The vorticity at which a superconducting disc nucleates in a non-uniform field

The linearized Ginzburg–Landau operator H = (−i∇ − A)² − 6r² acts on the continuum disc r < 1, with ∂ψ/∂r = 0 at r = 1. The field is B = 4 + 8r², plus a line of 2/3 flux quanta at the centre, where ψ vanishes, so A_φ = (2/3)/r + 2r + 2r³. Which angular factor e^(imφ) has the lowest level E, and what is E?

Bounds, including those on the potential, are rounded outwards (lower ones down, upper ones up). Gaps come from the printed numbers.

The enclosed flux is Φ = 2/3 + 2r² + 2r⁴ quanta, and sector m has the potential (m − Φ)²/r² − 6r². Since 2/3 ≤ Φ ≤ 14/3, any m < 0 or m > 5 has a higher potential everywhere than the nearer of those two, and can't be lowest. Put x = r² and write the radial function as r^|m − 2/3| f(x). For f > 0 obeying the boundary conditions, a sector's lowest level lies within the range of Hf/f (Barta). When its numerator and denominator are expanded in x^j(1 − x)^(n − j), with n the larger degree, Hf/f is a weighted mean of the ratios of their coefficients. Numerical solutions suggest separating the sectors at 0.4.

The potential alone exceeds 5.1 for m = 0.

m = 2: Hf = [−12x f″ − 28f′ − (16 + 22x − 24x² − 12x³)f]/3, with f′(1) = −(2/3)f(1).
  f = 32 − 19x − 5x² + 9x³ − 2x⁴, f′ = −19 − 10x + 27x² − 8x³,
  Hf/f = (20 − 138x² + 406x³ − 514x⁴ + 200x⁵ + 60x⁶ − 24x⁷)/(96 − 57x − 15x² + 27x³ − 6x⁴).
The ratios are 20/96 ≈ 0.21, 140/615 ≈ 0.23, 282/1659 ≈ 0.17, 416/2457 ≈ 0.17, 430/2172 ≈ 0.20, 134/1155 ≈ 0.12, −8/345 ≈ −0.02, 10/45 ≈ 0.22, all below 0.4.

m = 1: Hf = [−12x f″ − 16f′ − (4 + 10x − 24x² − 12x³)f]/3, with f′(1) = −(1/6)f(1).
  f = 11 − 9x + 4x², f′ = −9 + 8x,
  Hf/f = (100 − 298x + 338x² − 124x³ − 12x⁴ + 48x⁵)/(33 − 27x + 12x²).
The ratios are 100/33 ≈ 3.03, 202/138 ≈ 1.46, 146/234 ≈ 0.62, 102/204 ≈ 0.50, 62/93 ≈ 0.67, 52/18 ≈ 2.89, all above 0.4.

m = 3: Hf = [−12x f″ − 40f′ − (28 + 34x − 24x² − 12x³)f]/3, with f′(1) = −(7/6)f(1).
  f = 118 − 87x − 15x² + 37x³ − 12x⁴ + x⁵, f′ = −87 − 30x + 111x² − 48x³ + 5x⁴,
  Hf/f = (176 − 16x − 894x² + 2450x³ − 2766x⁴ + 1088x⁵ + 122x⁶ − 120x⁷ + 12x⁸)/(354 − 261x − 45x² + 111x³ − 36x⁴ + 3x⁵).
The ratios are 176/354 ≈ 0.50, 1392/2571 ≈ 0.54, 3922/8040 ≈ 0.49, 6606/14184 ≈ 0.47, 7834/15489 ≈ 0.51, 5940/10758 ≈ 0.55, 2472/4659 ≈ 0.53, 506/1155 ≈ 0.44, 52/126 ≈ 0.41, all above 0.4.

m = 4: Hf = [−12x f″ − 52f′ − (40 + 46x − 24x² − 12x³)f]/3, with f′(1) = −(5/3)f(1).
  f = 11 − 11x + 3x², f′ = −11 + 6x,
  Hf/f = (132 − 450x + 650x² − 270x³ − 60x⁴ + 36x⁵)/(33 − 33x + 9x²).
The ratios are 132/33 ≈ 4.00, 210/132 ≈ 1.59, 170/207 ≈ 0.82, 300/159 ≈ 1.89, 210/60 ≈ 3.50, 38/9 ≈ 4.22, all above 0.4.

m = 5: Hf = [−12x f″ − 64f′ − (52 + 58x − 24x² − 12x³)f]/3, with f′(1) = −(13/6)f(1).
  f = 25 − 25x + 6x², f′ = −25 + 12x,
  Hf/f = (300 − 1062x + 1738x² − 648x³ − 156x⁴ + 72x⁵)/(75 − 75x + 18x²).
The ratios are 300/75 ≈ 4.00, 438/300 ≈ 1.46, 490/468 ≈ 1.05, 1194/354 ≈ 3.37, 1014/129 ≈ 7.86, 244/18 ≈ 13.56, all above 0.4.

So the ground state has m = 2. Polynomials fitted to flatten Hf/f about the numerical energies, checked exactly, for it and for m = 3, which lies about 0.335 higher:
degree | E ≥ | E ≤ | m = 3 level ≥ | ≤ | E's gap/splitting | seconds
3 | −0.07 | 0.36 | 0.06 | 0.88 | 1.3 | 0.01
4 | 0.131 | 0.170 | 0.463 | 0.507 | 0.12 | 0.02
6 | 0.14971 | 0.15018 | 0.4843 | 0.4857 | 0.0014 | 0.02
8 | 0.149935 | 0.149956 | 0.485018 | 0.485040 | 6.3e-5 | 0.03
11 | 0.1499455437 | 0.1499455519 | 0.4850285225 | 0.4850285292 | 2.4e-8 | 0.05

The candidate sectors' lowest levels are about 9.045 (m = 0), 1.544 (m = 1), 0.150 (m = 2), 0.485 (m = 3), 2.801 (m = 4) and 7.180 (m = 5). The commutator bound H ≥ B − 6r² would claim 4, which is false here: it omits a boundary term.

The lowest sector as B is scaled, with the flux line fixed:
factor | m | lower | upper
0.3 | 1 | −2.5972 | −2.5971
0.55 | 1 | −1.6966 | −1.6965
0.85 | 2 | −0.6097 | −0.6096
1 | 2 | 0.1499 | 0.1500
1.1 | 3 | 0.6730 | 0.6731